Consistent marginals for the spin-1 XYZ chain with single-ion anisotropy and a field along z

Each site n ∈ ℤ has a spin Sₙ of length 1 (ħ = 1), and

H = Σₙ [SˣₙSˣₙ₊₁ + 0.5 SʸₙSʸₙ₊₁ − 0.5 [SᶻₙSᶻₙ₊₁ + (Sᶻₙ)²] − 1.5 Sᶻₙ].

Bound the ground-state energy per site, e, by requiring a cluster's density matrix to look translation invariant.

Gaps and percentages come from the printed, rounded numbers, unless stated otherwise.

On S₁S₂S₃, sharing each term equally among its copies gives

K = (1/2) (Sˣ₁Sˣ₂ + Sˣ₂Sˣ₃) + (1/4) (Sʸ₁Sʸ₂ + Sʸ₂Sʸ₃) − (1/4) (Sᶻ₁Sᶻ₂ + Sᶻ₂Sᶻ₃) − (1/6) [(Sᶻ₁)² + (Sᶻ₂)² + (Sᶻ₃)²] − (1/2) (Sᶻ₁ + Sᶻ₂ + Sᶻ₃),

whose translates add up to H. The sectors of K begin at −2.52159 for even parity of the number of steps down from all spins up and −2.039 for odd. So e ≥ −2.52159 (bounds are verified and rounded outwards). Averaged over translations, the true state has the same reduced density matrix (marginal) on S₁S₂ and S₂S₃, and minimizing ⟨K⟩ under that condition raises the bound to −2.51765. To see what matters, each row below requires one more operator to have the same mean on all its copies in the cluster. Each was picked for its gain and simplicity, from up to 13 tried at that step. Any last rows that gained almost nothing are left out.

operator | copies' means in the previous optimal density matrix | e ≥ | part of the full gain so far
(Sᶻₙ)² | 0.991, 0.985, 0.991 | −2.51782 | 96%
(Sˣₙ)² | 0.523, 0.532, 0.523 | −2.51773 | 98%

The multipliers of these conditions add terms that cancel between translates. Rounded, they give the certificate

K′ = 0.5 Sˣ₁Sˣ₂ + 0.5 Sˣ₂Sˣ₃ + 0.25 Sʸ₁Sʸ₂ + 0.25 Sʸ₂Sʸ₃ − 0.25 Sᶻ₁Sᶻ₂ − 0.25 Sᶻ₂Sᶻ₃ + 0.4 (Sᶻ₁)² − 1.3 (Sᶻ₂)² + 0.4 (Sᶻ₃)² − 0.5 Sᶻ₁ − 0.5 Sᶻ₂ − 0.5 Sᶻ₃.

The multiplier of (Sˣₙ)² rounds to zero. The sectors of K′ begin at −2.517842 for even parity and −2.312 for odd. So e ≥ −2.51785. The last row's −2.51773 uses the multipliers before rounding, and the full −2.51765 uses all the conditions, in separate certificates.

On S₁…S₄, equal shares give −2.51872, and equal marginals on S₁S₂S₃ and S₂S₃S₄ give −2.51463.

operator | copies' means in the previous optimal density matrix | e ≥ | part of the full gain so far | lost if only this row is dropped (from unrounded values)
(Sᶻₙ)² | 0.993, 0.988, 0.988, 0.993 | −2.51607 | 65% | 96%
SʸₙSʸₙ₊₁ | 0.070, 0.038, 0.070 | −2.51471 | 98% | 34%
(Sˣₙ)²(Sˣₙ₊₁)² | 0.274, 0.278, 0.274 | −2.51467 | 99% | 0.9%

Rounded, the multipliers of these conditions give

K″ = 0.34 Sˣ₁Sˣ₂ + 0.32 Sˣ₂Sˣ₃ + 0.34 Sˣ₃Sˣ₄ + 0.2 Sʸ₁Sʸ₂ + 0.1 Sʸ₂Sʸ₃ + 0.2 Sʸ₃Sʸ₄ − 0.16 Sᶻ₁Sᶻ₂ − 0.18 Sᶻ₂Sᶻ₃ − 0.16 Sᶻ₃Sᶻ₄ + 0.4 (Sᶻ₁)² − 0.65 (Sᶻ₂)² − 0.65 (Sᶻ₃)² + 0.4 (Sᶻ₄)² − 0.38 Sᶻ₁ − 0.37 Sᶻ₂ − 0.37 Sᶻ₃ − 0.38 Sᶻ₄.

The multiplier of (Sˣₙ)²(Sˣₙ₊₁)² rounds to zero. The sectors of K″ begin at −2.514863 for even parity and −2.446 for odd. So e ≥ −2.51487. The last row's −2.51467 uses the multipliers before rounding, and the full −2.51463 uses all the conditions, in separate certificates.

Matrix-product states of bond dimension χ give e ≤ −2.51343 (χ = 2) and −2.51346 (χ = 4 to 32). The best product state found has −2.50000, so the correlation energy is about 0.01346. The table's three lower bounds impose no condition, equal means for the terms of H, and equal marginals. The gap from the third to −2.51346 is given relative to the correlation energy.

cluster | states | no condition | terms of H | marginals | gap | time
S₁S₂ | 9 | −2.531 | −2.531 | −2.531 | 130% | 0.4 s
S₁S₂S₃ | 27 | −2.52159 | −2.5177 | −2.51765 | 31% | 0.03 s
S₁…S₄ | 81 | −2.51872 | −2.51463 | −2.51463 | 8.7% | 0.07 s
S₁…S₅ | 243 | −2.5174 | −2.51382 | −2.51381 | 2.6% | 2 s

Hence −2.51381 ≤ e ≤ −2.51346. The lower bound comes from the marginals on S₁…S₅, by a separate certificate that is not printed. On S₁…S₅, operators outside H close 3% of the gap left at −2.51382.

uncertified mean | optimum on 3 spins | on 5 | trial state
SˣₙSˣₙ₊₁ | −0.079 | −0.060 | −0.057
SʸₙSʸₙ₊₁ | 0.063 | 0.051 | 0.051
SᶻₙSᶻₙ₊₁ | 0.983 | 0.988 | 0.989
(Sᶻₙ)² | 0.990 | 0.993 | 0.994
Sᶻₙ | 0.989 | 0.993 | 0.993
(Sˣₙ)² | 0.526 | 0.520 | 0.519

The optimum has entropy under 0.01 bits on S₁S₂S₃ but 0.08 on S₁S₂, a drop that no translation-invariant state can have. On S₁…S₅ the drop is 0.059 bits.

With coefficient g on O = Sᶻₙ, equal marginals within S₁…S₄ and freshly optimized trial states with χ ≤ 16 give:

g | e ≥ | e ≤ | product state | gap | ⟨O⟩ at the optimum | in the trial state
−0.375 | −1.432 | −1.416 | −1.395 | 76% | 0.824 | 0.876
−0.75 | −1.7773 | −1.7727 | −1.7500 | 20% | 0.965 | 0.977
−1.5 | −2.51463 | −2.51346 | −2.50000 | 8.7% | 0.992 | 0.993
−2.25 | −3.26035 | −3.25986 | −3.25000 | 5.0% | 0.996 | 0.997
−3 | −4.00811 | −4.00785 | −4.00000 | 3.3% | 0.998 | 0.998